Randomly cut springs in a harmonic maple-leaf lattice: the zero-point energy

Atoms of mass 1 on the infinite maple-leaf lattice (the 3.3.3.3.6 tiling, whose bonds form disjoint hexagons, disjoint triangles and dimers) have one displacement x each. A site has 2 hexagon bonds, 2 triangle bonds and 1 dimer bond. A bond costs ½K(x_i − x_j)², with K = 2 (hexagon), 1 (triangle) and 4 (dimer), and each site has a tether x². Independently, with probability 1/4, each triangle bond is removed.
Bound the quantum ground-state energy per atom, e, with ħ = 1.

Bounds and ranges, including those in percent, are rounded outwards (lower ends down, upper ends up). Gaps and other percentages come from the printed bounds.

Let ξ = 1 or 0 be the factor on a triangle bond's stiffness, so that ξ_k = ⟨ξᵏ⟩ = 3/4 for every k ≥ 1. With D the force-constant matrix in mass-weighted coordinates, e = ½ tr √D per atom. This is 1.683167 to 1.683168 if every ξ = 1, and 1.526492 to 1.526493 if every ξ = 0. It is jointly concave in the ξ's and, as a trace norm, jointly convex in their square roots. By Jensen's inequality, the uniform crystal with ξ = 3/4 gives e ≤ 1.6462, and that with ξ = 9/16 = ⟨√ξ⟩² gives e ≥ 1.6175. Raising one ξ lowers D^(−1/2), and with it the slope of e in any other, so e is also concave in the probability. Two pure domains thus give e ≥ 3/4 × 1.683167 + 1/4 × 1.526492 ≥ 1.6439.

At most μ₀ = 1 mode per atom can have ω > 0. The moments μ_k = tr Dᵏ per atom are sums over closed walks on the springs. Staying on one has the weight K(1/m_i + 1/m_j), and stepping to another at the same atom ±K/m (a tether is a spring with one end fixed). Using one triangle bond j times brings a factor ξ_j:
μ₁ = 10 + 2ξ₁ = 23/2
μ₂ = 124 + 40ξ₁ + 4ξ₂ + 2ξ₁² = 1265/8
μ₃ = 1720 + 696ξ₁ + 120ξ₂ + 60ξ₁² + 8ξ₃ + 12ξ₁ξ₂ − 2ξ₁³ = 76085/32
μ₄ = 25264 + 11840ξ₁ + 2656ξ₂ + 1408ξ₁² + 320ξ₃ + 480ξ₁ξ₂ − 80ξ₁³ + 16ξ₄ + 32ξ₁ξ₃ + 18ξ₂² − 12ξ₁²ξ₂ = 599029/16

Now 2e sums ω over the modes, and μ_k sums ω²ᵏ. By Hölder's inequality, e ≤ ½√(μ₀μ₁) ≤ 1.6956 and e ≥ ½√(μ₁³/μ₂) ≥ 1.5506. Polynomials that are nonnegative for ω ≥ 0 and have no odd power beyond ω, summed over the modes, do better:
(ω − 2)²(ω − 4)²(ω² + 12ω + 44) = ω⁶ − 48ω⁴ + 1200ω² − 3456ω + 2816 ≥ 0, so 6912e ≤ 2816μ₀ + 1200μ₁ − 48μ₂ + μ₃, or e ≤ 1.6499.
ω(ω − 3)²(ω − 4)²(61ω³ + 854ω² + 4309ω + 8232) = 61ω⁸ − 3194ω⁶ + 64621ω⁴ − 762480ω² + 1185408ω ≥ 0, so 2370816e ≥ 762480μ₁ − 64621μ₂ + 3194μ₃ − 61μ₄, or e ≥ 1.6284.

Such polynomials with n double roots need the moments up to μ_2n, and the best roots are Gauss nodes. The moments are exact, from an expansion in the fluctuations of ξ with the listed number of terms.
n | μ_2n/μ_(2n−1) | terms | e ≥ | e ≤ | gap/upper bound | seconds from n − 1 to n
2 | 15.7 | 46 | 1.6317 | 1.6480 | 0.99% | 0.002
3 | 16.4 | 198 | 1.6416 | 1.6453 | 0.22% | 0.003
4 | 16.7 | 777 | 1.64424 | 1.64489 | 0.040% | 0.005
5 | 16.9 | 2954 | 1.644680 | 1.644827 | 0.0089% | 0.02
6 | 17.0 | 11054 | 1.644782 | 1.644820 | 0.0023% | 0.05
7 | 17.1 | 40709 | 1.644810 | 1.644818 | 0.00049% | 0.2
In all, 1.644810 ≤ e ≤ 1.644818.

The random mixture lies 0.049% to 0.050% above two pure domains. At other probabilities, with n = 9:
probability | μ₁ | μ₂ | e ≥ | e ≤ | excess over domains
0.1 | 11.8 | 165.22 | 1.667894 | 1.667895 | 0.023% to 0.024%
0.5 | 11 | 146.5 | 1.605912 | 1.605913 | 0.067% to 0.068%
0.75 | 10.5 | 135.125 | 1.566466 | 1.566467 | 0.051% to 0.052%
0.9 | 10.2 | 128.42 | 1.542544 | 1.542545 | 0.024% to 0.025%